Sharing out the kinetic energy in He₂H₆⁹⁺ as a hexagonal bipyramid

Nuclei 1–6 (charge 1) are at height z = 0, 0.6 from the z axis, at azimuths 0°, 60°, …, 300°; nucleus 7 (charge 2) is at (0,0,0.6); nucleus 8 (charge 2) is at (0,0,−0.6). They are held fixed. An electron in ℝ³, at distances r₁, …, r₈ from them, has H = −½Δ − 1/r₁ − … − 1/r₆ − 2/r₇ − 2/r₈ in atomic units. How well do fragments of fewer than 8 nuclei bound its ground energy E from below?

Bounds are rounded outwards (lower ones down, upper ones up). Gaps, and the percentages of them closed, come from the printed bounds.

The point group D₆h makes the sites within {1–6} and {7,8} equivalent. The distances are
site | to 1 | to 2 | to 3 | to 4 | to 5 | to 6 | to 7 | to 8
1 | 0 | 0.6 | 1.04 | 1.2 | 1.04 | 0.6 | 0.849 | 0.849
7 | 0.849 | 0.849 | 0.849 | 0.849 | 0.849 | 0.849 | 0 | 1.2

If H is an average of Hamiltonians with charges on fewer sites, E is at least the average of their ground energies, since H's ground state is a trial state for each of these fragments. If each fragment's weight is shared among its images under D₆h, it's enough to match the total charges 6 on {1–6} and 4 on {7,8}. Single atoms do best with charge 10 each and the weights 3/5 and 2/5, which gives E ≥ −50. For more sites, a search with linear programs picks weights, and charges in steps of 0.5. Beyond pairs it skips some sets of sites, favouring the most spread out. Pairs are certified in spheroidal coordinates, larger fragments by Birman–Schwinger.

With nearest-neighbour pairs:
−½Δ − 5/r₁ − 5/r₂ (sites 0.6 apart) ≥ −22.78, weight 1/5
−½Δ − 5/r₁ − 5/r₇ (sites 0.849 apart) ≥ −19.39, weight 4/5
The charges add up: (1/5)(10) + (4/5)(5) = 6 on {1–6}; (4/5)(5) = 4 on {7,8}. So E ≥ −(1/5)(22.78) − (4/5)(19.39) ≥ −20.07.

With all pairs:
−½Δ − 5/r₁ − 5/r₄ (sites 1.2 apart) ≥ −16.97, weight 3/5
−½Δ − 5/r₇ − 5/r₈ (sites 1.2 apart) ≥ −16.97, weight 2/5
The charges add up: (3/5)(10) = 6 on {1–6}; (2/5)(10) = 4 on {7,8}. So E ≥ −(3/5)(16.97) − (2/5)(16.97) ≥ −16.97.

With triples:
−½Δ − 3.5/r₁ − 3.5/r₃ − 3.5/r₅ (sites 1.04, 1.04, 1.04 apart) ≥ −14.31, weight 10/23
−½Δ − 2.5/r₁ − 3.5/r₇ − 3.5/r₈ (sites 0.849, 0.849, 1.2 apart) ≥ −13.18, weight 12/23
−½Δ − 3/r₁ − 4/r₇ − 4/r₈ ≥ −16.11, weight 1/23
The charges add up: (10/23)(10.5) + (12/23)(2.5) + (1/23)(3) = 6 on {1–6}; (12/23)(7) + (1/23)(8) = 4 on {7,8}. So E ≥ −(10/23)(14.31) − (12/23)(13.18) − (1/23)(16.11) ≥ −13.80.

With quadruples:
−½Δ − 2.5/r₁ − 2.5/r₃ − 2.5/r₅ − 1.5/r₇ (sites 1.04, 1.04, 0.849, 1.04, 0.849, 0.849 apart) ≥ −11.29, weight 2/13
−½Δ − 3/r₁ − 3/r₃ − 3/r₅ − 2/r₇ ≥ −14.60, weight 2/13
−½Δ − 2.5/r₁ − 2.5/r₄ − 2.5/r₇ − 2.5/r₈ (sites 1.2, 0.849, 0.849, 0.849, 0.849, 1.2 apart) ≥ −12.86, weight 9/13
The charges add up: (2/13)(7.5) + (2/13)(9) + (9/13)(5) = 6 on {1–6}; (2/13)(1.5) + (2/13)(2) + (9/13)(5) = 4 on {7,8}. So E ≥ −(2/13)(11.29) − (2/13)(14.60) − (9/13)(12.86) ≥ −12.89.

All 8 nuclei together, with 20 Sturmian shells each, give −12.3288 ≤ E ≤ −12.3270 in 2.3 s. Gaps are measured from −12.3270.
fragments | site sets tried | lower | gap/(−E) | previous gap closed | added time
atoms | 2 | −50 | 306% | – | –
nearest-neighbour pairs | 2 | −20.07 | 63% | 79% | 0.1 s
all pairs | 5 | −16.97 | 38% | 40% | 0.2 s
triples | 4 | −13.80 | 12% | 68% | 7.3 s
quadruples | 5 | −12.89 | 4.6% | 62% | 11 s

By weight, the chosen pairs are 1.20 apart, against 0.887 over all 28 pairs. Searching again without one pair and its equivalents takes −16.97 to −18.91 for {7,8} and −17.50 for {1,4}. The pair bound lets each fragment choose its own state, with these uncertified moments:
state | ⟨−½Δ⟩ | ⟨1/r⟩ at 1–6 | ⟨1/r⟩ at 7,8
{1,4}, charges 5, 5 | 11.5 | 2.84 | –
{7,8}, charges 5, 5 | 11.5 | – | 2.84
all 8 | 3.0 | 1.49 | 1.59
On average they pay 11.5 of kinetic energy for 28.5 of attraction, where the real state pays 3.0 for 15.3.